Order of two Bloch levels at Z in a tetragonal lattice with space group P4̄b2

A particle in the infinite continuum has H = −∇² + V, with

V = 0.6 C₁ + 0.2 C₂ + 0.3 C₃
C₁ = cos z
C₂ = cos 2x sin z − cos 2y sin z
C₃ = sin 2x sin y − sin x sin 2y

The coordinates are the phases bᵢ·r of the cell's reciprocal basis, so ∇² = ∂x² + ∂y² + 0.75∂z², with energies in units of ħ²b₁²/2m. Reciprocal vectors G = (h, j, l) have integer entries, and |G|² = h² + j² + 0.75l².

At Bloch vector k = (0, 0, 1/2), sector A is even under (x, y, z) → (−x + π, y + π, z) and (y, −x, −z). Sector B is even under (−x + π, y + π, z), and odd under (−y + π, −x + π, −z). Bound their lowest levels, E_A and E_B, and Δ = E_B − E_A.

Bounds are rounded outwards (lower ones down, upper ones up). Percentages, and bounds on Δ for this V, come from the printed numbers.

Term by term V ≥ −(0.6×1 + 0.2×2 + 0.3×2) = −1.6, and subdividing the cell proves V ≥ v = −1.07.

Sector A has symmetrized waves of kinetic energy 0.1875, 1.6875, 2.1875, …, of which eight are needed.

function | kinetic energy t | mean square
f₁ = cos(z/2) | 0.1875 | 1/2
f₂ = cos(3z/2) | 1.6875 | 1/2
f₃ = cos 2x sin(z/2) − cos 2y sin(z/2) | 4.1875 | 1/2
f₄ = cos(5z/2) | 4.6875 | 1/2
f₅ = sin 2x sin y cos(z/2) − sin x sin 2y cos(z/2) | 5.1875 | 1/4
f₆ = cos 2x sin(3z/2) − cos 2y sin(3z/2) | 5.6875 | 1/2
f₇ = sin 2x sin y cos(3z/2) − sin x sin 2y cos(3z/2) | 6.6875 | 1/4
f₈ = cos 2x sin(5z/2) − cos 2y sin(5z/2) | 8.6875 | 1/2

C₁f₁ = (1/2) f₁ + (1/2) f₂
C₂f₁ = (1/2) f₃ + (1/2) f₆
C₃f₁ = f₅
Vf₁ = 0.3 f₁ + 0.3 f₂ + 0.1 f₃ + 0.3 f₅ + 0.1 f₆
C₁f₂ = (1/2) f₁ + (1/2) f₄
C₂f₂ = −(1/2) f₃ + (1/2) f₈
C₃f₂ = f₇
Vf₂ = 0.3 f₁ − 0.1 f₃ + 0.3 f₄ + 0.3 f₇ + 0.1 f₈

So f₁ has energy θ = 0.1875 + 0.3 = 0.4875, and squared couplings (after normalization) w₂ = 0.3² = 0.09, w₃ = 0.1² = 0.01, w₅ = 0.3²/2 = 0.045 and w₆ = 0.1² = 0.01. Orthogonal to f₁ and f₂, H ≥ t + v ≥ 2.1875 − 1.07 = 1.1175. So E = 0.395 is a lower bound if the Schur complement of H − E on f₁ and f₂ is nonnegative. Each other function lowers that by at most the product of its couplings over t + v − E, which leaves 1/2 × [[a, b], [b, c]], with
a = 0.0925 − 0.01/2.7225 − 0.045/3.7225 − 0.01/4.2225 ≥ 0.0743
c = 1.2925 − 0.01/2.7225 − 0.09/3.2225 − 0.045/5.2225 − 0.01/7.2225 ≥ 1.2508
|b| = |0.3 + 0.01/2.7225| ≤ 0.3037
As a > 0 and ac ≥ b², E_A ≥ 0.395. From above, f₁ + u f₂ has energy (0.4875 + 0.6 u + 1.6875 u²)/(1 + u²), and u = −0.24 gives E_A ≤ 0.417.

Sector B starts at t = 0.1875, 1.6875, 2.1875, …, of which eight are needed.

function | t | mean square
g₁ = sin(z/2) | 0.1875 | 1/2
g₂ = sin(3z/2) | 1.6875 | 1/2
g₃ = cos 2x cos(z/2) − cos 2y cos(z/2) | 4.1875 | 1/2
g₄ = sin(5z/2) | 4.6875 | 1/2
g₅ = sin 2x sin y sin(z/2) − sin x sin 2y sin(z/2) | 5.1875 | 1/4
g₆ = cos 2x cos(3z/2) − cos 2y cos(3z/2) | 5.6875 | 1/2
g₇ = sin 2x sin y sin(3z/2) − sin x sin 2y sin(3z/2) | 6.6875 | 1/4
g₈ = cos 2x cos(5z/2) − cos 2y cos(5z/2) | 8.6875 | 1/2

C₁g₁ = −(1/2) g₁ + (1/2) g₂
C₂g₁ = (1/2) g₃ − (1/2) g₆
C₃g₁ = g₅
Vg₁ = −0.3 g₁ + 0.3 g₂ + 0.1 g₃ + 0.3 g₅ − 0.1 g₆
C₁g₂ = (1/2) g₁ + (1/2) g₄
C₂g₂ = (1/2) g₃ − (1/2) g₈
C₃g₂ = g₇
Vg₂ = 0.3 g₁ + 0.1 g₃ + 0.3 g₄ + 0.3 g₇ − 0.1 g₈

Here θ = 0.1875 − 0.3 = −0.1125, and w₂ = 0.3² = 0.09, w₃ = 0.1² = 0.01, w₅ = 0.3²/2 = 0.045 and w₆ = 0.1² = 0.01. Keeping g₁ and g₂, with E = −0.177 below 2.1875 − 1.07:
a = 0.0645 − 0.01/3.2945 − 0.045/4.2945 − 0.01/4.7945 ≥ 0.0489
c = 1.8645 − 0.01/3.2945 − 0.09/3.7945 − 0.045/5.7945 − 0.01/7.7945 ≥ 1.8286
|b| = |0.3 − 0.01/3.2945| ≤ 0.297
As a > 0 and ac ≥ b², E_B ≥ −0.177. From above, g₁ + u g₂ has energy (−0.1125 + 0.6 u + 1.6875 u²)/(1 + u²), and u = −0.16 gives E_B ≤ −0.161.

So far −0.594 ≤ Δ ≤ −0.556, which already puts B lower. Now let P project on a sector's n functions of least kinetic energy, listed above or not. Ritz's upper bound ignores the rest. Schur's lower bound keeps the couplings to them, but lowers V to −1.07 among them. Aronszajn's lowers W = V + 1.07 ≥ 0 to WP(PWP)⁻¹PW, and also bounds the second level, which Temple's inequality needs.

sector | n | Ritz (upper) | Schur | Aronszajn | Temple | (upper − best lower)/splitting | time
A | 1 | 0.49 | 0.23 | 0.26 | 0.10 | 40% | 5 ms
A | 3 | 0.417 | 0.395 | 0.396 | 0.358 | 3.7% | 4 ms
A | 7 | 0.412 | 0.397 | 0.397 | 0.370 | 2.6% | 5 ms
A | 17 | 0.400905 | 0.400879 | 0.400880 | 0.400702 | 0.0043% | 6 ms
A | 38 | 0.4008873 | 0.4008819 | 0.4008819 | 0.4008201 | 0.00094% | 9 ms
B | 1 | −0.11 | −0.24 | −0.22 | −0.28 | 19% | 4 ms
B | 3 | −0.161 | −0.177 | −0.176 | −0.197 | 2.6% | 4 ms
B | 7 | −0.163 | −0.176 | −0.176 | −0.194 | 2.3% | 16 ms
B | 17 | −0.173993 | −0.174008 | −0.174008 | −0.174087 | 0.0026% | 6 ms
B | 38 | −0.1740028 | −0.1740070 | −0.1740070 | −0.1740410 | 0.00073% | 8 ms

Hence −0.5748943 ≤ Δ ≤ −0.5748847, and B is lower. Among all the levels at this k (uncertified), E_A is band 2 and E_B is band 1.

First-order perturbation theory gives Δ = −0.6. Second order gives 0.4875 − 0.09/1.5 − 0.01/4 − 0.045/5 − 0.01/5.5 ≈ 0.414 for A, which is provably too high, by about 2.3% of |Δ|. For B it gives −0.1125 − 0.09/1.5 − 0.01/4 − 0.045/5 − 0.01/5.5 ≈ −0.186, which is provably too low, by about 2.1% of |Δ|.

By Hellmann–Feynman, ⟨C⟩ is a level's slope in that term's amplitude. The means in the converged states are uncertified, and the last column is proved.

term | mean in f₁ | in state A | in g₁ | in state B | Δ without the term
C₁ | 1/2 | 0.24 | −1/2 | −0.65 | [−0.000001, 0.000001]
C₂ | 0 | −0.06 | 0 | −0.03 | [−0.578, −0.577]
C₃ | 0 | −0.06 | 0 | −0.06 | [−0.575, −0.574]